The Hartree–Fock weight in cyclobutanone, from energy moments

Cyclobutanone, C₄H₆O, has the SMILES O=C1CCC1, whose order numbers its heavy atoms. The conformer taken has these (x, y, z) in Å and their images under x → −x: O1 (0, 0, −2.36), C2 (0, 0.05, −1.16), C3 (−1.11, 0.06, −0.09), C4 (0, −0.17, 0.98), H on C3 (−1.88, −0.71, −0.21), H on C3 (−1.60, 1.03, −0.03), H on C4 (0, 0.54, 1.82), H on C4 (0, −1.18, 1.38). Ĥ is the Coulomb Hamiltonian of 26 electrons (12 more are frozen) in 15 orbitals: 6a′² 2a″² 7a′² 8a′² 9a′² 10a′² 3a″² 4a″² 11a′² 12a′² 5a″² 13a′² 6a″² of Hartree–Fock (RHF) in cc-pVDZ, and the lowest 2 of the 12 virtual combinations closest to the STO-3G space. Its rounded integrals define a finite-basis problem, not the continuum one. Energies are in mEh, with totals counted from E(RHF) = −229.813 Eh. The Fock levels are 6a′ −1134 (24% on C4), 2a″ −933 (30% on H), 7a′ −866 (35% on C4), 8a′ −727 (31% on H), 9a′ −665 (35% on O1), 10a′ −661, 3a″ −613 (40% on O1), 4a″ −564 (47% on H), 11a′ −539 (29% on O1), 12a′ −504 (32% on C4), 5a″ −485 (37% on C4), 13a′ −477 (35% on O1), 6a″ −393 (49% on O1), 14a′ 238 (58% on C2) and 15a′ 480. Percentages are uncertified weights of orbitals on atoms (all H together) and, below, of vectors in excitations i → a of the RHF determinant (only the largest are listed).

ψ is the lowest of 2150 ¹A′ states (in Cs), with energy E₀. Bound w = |⟨Φ|ψ⟩|², for the RHF determinant Φ, from its Lanczos coefficients a_k (diagonal) and b_k, which encode its energy moments, and a sharp floor under the second level. Bounds are rounded outwards. Widths are taken from the printed bounds; other table entries, intermediate steps and diagnostics use unrounded values.

As exceptions, (V/D)², the share of the variance and the share of the slack come from the printed numbers.

The second ¹A′ level (59% 12a′ → 14a′), rounded down, is β = 361. A verified Cholesky factorization of Ĥ − β plus a rank-one term proves that only ψ lies below it (this step needs the whole matrix, and is not timed below). So w is Φ's whole weight below 361. These are the heaviest excitations in ψ, each with the norm V and mean energy D of its part of ĤΦ, and the first-order weight (V/D)² (all uncertified):
excitation | coupling V | energy D | (V/D)² | weight in ψ
11a′ 13a′ → 14a′² | 87 | 1202 | 0.0052 | 0.0097
13a′² → 14a′² | 69 | 1007 | 0.0047 | 0.0059
11a′² → 14a′² | 69 | 1165 | 0.0035 | 0.0051
10a′ 11a′ → 14a′² | 38 | 1293 | 0.00086 | 0.0013
12a′² → 15a′² | 46 | 1424 | 0.0010 | 0.00094

Their V² make up 49% of the variance, b₁² = 204.31². With a₁ = 0, Cantelli's inequality gives w ≥ 361²/(361² + 204.31²) ≈ 0.757. Next, a₂ = 1357.22, so the Ritz values are 678.61 ∓ √(678.61² + 204.31²) = −30.09 and 1387.31. As E₀ is below the first, averaging (Ĥ − 1387.31)² in Φ gives w ≤ (204.31² + 1387.31²)/1417.40² ≈ 0.979 (Gauss). For the other side, the pivots of the Lanczos matrix minus β start from d₁ = −361, with d₂ = 1357.22 − 361 + 204.31²/361 = 1111.9. Closing the chain with a* = β + b₂²/d₂ = 361 + 577.56²/1111.9 = 661.0 makes β an eigenvalue, with the levels −44.9, 361 and 1702.1 (Gauss–Radau) and the lowest eigenvector (1, −0.2198, 0.1798). No spectrum with these moments has less weight below β (Chebyshev–Markov–Stieltjes), so w ≥ 1/(1 + 0.2198² + 0.1798²) ≈ 0.925.

Repeating this for 9 steps (25 ms to find a_k and b_k), the lowest levels also enclose E₀ (Lehmann, Ritz). The last column uses the uncertified w = 0.96637:
k | a_k | b_k | d_k | a* | E₀ ≥ | E₀ ≤ | w ≥ | w ≤ | width/(1 − w)
1 | 0 | 204 | −361 | 245 | −115.7 | 0 | 0.757 | 1 | 7.2
2 | 1357 | 578 | 1112 | 661 | −45.0 | −30.0 | 0.925 | 0.979 | 1.6
3 | 1981 | 789 | 1320 | 832 | −36.7 | −34.0 | 0.958 | 0.971 | 0.39
4 | 2277 | 1237 | 1445 | 1420 | −35.57 | −34.75 | 0.9637 | 0.9686 | 0.15
5 | 2807 | 1208 | 1386 | 1413 | −35.28 | −35.02 | 0.9655 | 0.9674 | 0.056
6 | 2533 | 1232 | 1120 | 1716 | −35.211 | −35.123 | 0.96600 | 0.96675 | 0.022
7 | 2863 | 962 | 1146 | 1168 | −35.186 | −35.162 | 0.96622 | 0.96646 | 0.0071
8 | 3004 | 1301 | 1836 | 1283 | −35.1757 | −35.1690 | 0.966317 | 0.966392 | 0.0022
9 | 3244 | 1217 | 1961 | 1117 | −35.1724 | −35.1707 | 0.966355 | 0.966376 | 0.00062

At k = 3, 64% of the slack is in the lower bound, whose spectrum puts 0.021 at 361. The true second level has 7.4×10⁻⁶, and the heaviest excited levels have 0.0045 at 441 (86% 13a′ → 14a′), 0.0050 at 942 (25% 3a″² → 14a′²) and 0.0056 at 965 (19% 11a′² → 14a′²), uncertified. Lowering β to 163 or 44 would leave w ≥ 0.931 or 0.791. Knowing E₀ = −35.17 would give Eckart's w ≥ 361/396.17 ≈ 0.911, and Gordon's w ≤ 1/(1 + (35.17/204.31)²) ≈ 0.972, and then [0.9595, 0.9677] at k = 2, [0.9652, 0.9669] at k = 3 and [0.96602, 0.96652] at k = 4.

Varying O1–C2 (moving its two sides rigidly), with new orbitals each time:
O1–C2 | b₁ | a₂ | b₂ | β | w ≥ (Cantelli) | w at k = 2 | w later | heaviest excitation
1.00 Å | 196 | 1574 | 479 | 497 | 0.865 | [0.967, 0.986] | [0.9796, 0.9825] at k = 3 | 0.34% 10a′ 11a′ → 14a′²
1.20 Å | 204 | 1357 | 578 | 361 | 0.757 | [0.925, 0.979] | [0.9637, 0.9686] at k = 4 | 0.97% 11a′ 13a′ → 14a′²
1.40 Å | 220 | 1315 | 655 | 249 | 0.562 | [0.845, 0.975] | [0.9431, 0.9471] at k = 6 | 2.8% 13a′² → 14a′²
1.60 Å | 284 | 1321 | 635 | 150 | 0.217 | [0.674, 0.960] | [0.8814, 0.8862] at k = 7 | 3.6% 13a′ → 14a′
1.90 Å | 236 | 1208 | 593 | 23 | 0.009 | [0.244, 0.966] | [0.5634, 0.5675] at k = 10 | 21% 12a′ → 14a′

So w falls at each step from 1.00 Å to 1.90 Å.